The vorticity at which a superconducting ring nucleates in a non-uniform field

The linearized Ginzburg–Landau operator H = (−i∇ − A)² acts on the continuum ring 1/3 < r < 1, with ∂ψ/∂r = 0 at r = 1/3 and ∂ψ/∂r = −2ψ at r = 1. The field is B = 4 − 8r², in the hole too, plus a line of 0.5 flux quanta at the centre, so A_φ = 0.5/r + 2r − 2r³. Which angular factor e^(imφ) has the lowest level E, and what is E?

Bounds are rounded outwards (lower ones down, upper ones up). Gaps come from the printed numbers.

The enclosed flux is Φ = 0.5 + 2r² − 2r⁴ quanta, and sector m has the potential (m − Φ)²/r². Since 0.5 ≤ Φ ≤ 1, any m < 0 or m > 1 has a higher potential everywhere than the nearer of those two, and can't be lowest. Put r = 1/3 + (2/3)x and call the radial function f(x). For f > 0 obeying the boundary conditions, a sector's lowest level lies within the range of Hf/f (Barta). When its numerator and denominator are expanded in x^j(1 − x)^(n − j), with n the larger degree, Hf/f is a weighted mean of the ratios of their coefficients. Numerical solutions suggest separating the sectors at 4.4.

m = 1: Hf = [−(6561 + 26244x + 26244x²)f″ − (13122 + 26244x)f′ + (2401 − 10976x + 7840x² + 23296x³ − 20096x⁴ − 26624x⁵ + 10240x⁶ + 16384x⁷ + 4096x⁸)f]/(2916 + 11664x + 11664x²), with f′(1) = −(4/3)f(1) and f′(0) = 0.
  f = 11 − 7x² + 2x³, f′ = −14x + 6x²,
  Hf/f = (118265 + 351656x + 410605x² − 134502x³ − 297888x⁴ − 440256x⁵ + 299904x⁶ + 326400x⁷ − 79872x⁸ − 94208x⁹ + 4096x¹⁰ + 8192x¹¹)/(32076 + 128304x + 107892x² − 75816x³ − 58320x⁴ + 23328x⁵).
The ratios are 118265/32076 ≈ 3.69, 1652571/481140 ≈ 3.43, 10431740/3155112 ≈ 3.31, 38899188/11961432 ≈ 3.25, 94634046/29200824 ≈ 3.24, 156685482/48318120 ≈ 3.24, 178862580/55415664 ≈ 3.23, 139992300/44124912 ≈ 3.17, 73664721/23931612 ≈ 3.08, 25108947/8424324 ≈ 2.98, 5091336/1732104 ≈ 2.94, 472392/157464 ≈ 3.00, all below 4.4.

m = 0: Hf = [−(6561 + 26244x + 26244x²)f″ − (13122 + 26244x)f′ + (12769 + 25312x + 23392x² − 18176x³ − 40832x⁴ − 26624x⁵ + 10240x⁶ + 16384x⁷ + 4096x⁸)f]/(2916 + 11664x + 11664x²).
  f = 5 − 2x², f′ = −4x,
  Hf/f = (90089 + 284024x + 301374x² − 141504x³ − 250944x⁴ − 96768x⁵ + 132864x⁶ + 135168x⁷ − 32768x⁹ − 8192x¹⁰)/(14580 + 58320x + 52488x² − 23328x³ − 23328x⁴).
The ratios are 90089/14580 ≈ 6.18, 1184914/204120 ≈ 5.80, 6911595/1233468 ≈ 5.60, 23305032/4245696 ≈ 5.49, 49973706/9243720 ≈ 5.41, 70792380/13331952 ≈ 5.31, 66734118/12917880 ≈ 5.17, 41273064/8304768 ≈ 4.97, 16216605/3385476 ≈ 4.79, 3792258/787320 ≈ 4.82, 413343/78732 ≈ 5.25, all above 4.4.

So the ground state has m = 1. Polynomials fitted to flatten Hf/f about the numerical energies, checked exactly, for it and for m = 0, which lies about 2.08 higher:
degree | E ≥ | E ≤ | m = 0 level ≥ | ≤ | E's gap/splitting | seconds
3 | 3.15 | 3.53 | 5.10 | 5.89 | 0.18 | 0.01
4 | 3.11 | 3.33 | 5.19 | 5.39 | 0.11 | 0.02
6 | 3.182 | 3.219 | 5.257 | 5.306 | 0.018 | 0.02
8 | 3.1971 | 3.2014 | 5.2770 | 5.2830 | 0.0021 | 0.03
11 | 3.19912 | 3.19927 | 5.27982 | 5.28001 | 7.2e-5 | 0.04
15 | 3.1991919 | 3.1991932 | 5.2799120 | 5.2799137 | 6.3e-7 | 0.07

The candidate sectors' lowest levels are about 5.280 (m = 0) and 3.199 (m = 1).

The lowest sector as B is scaled, with the flux line fixed:
factor | m | lower | upper
0.3 | 1 | 3.5632 | 3.5633
0.55 | 1 | 3.3874 | 3.3875
0.85 | 1 | 3.2435 | 3.2436
1 | 1 | 3.1991 | 3.1992
1.1 | 1 | 3.1798 | 3.1799
So E is lower at factor 0.55 than at 0.3, although the field is stronger.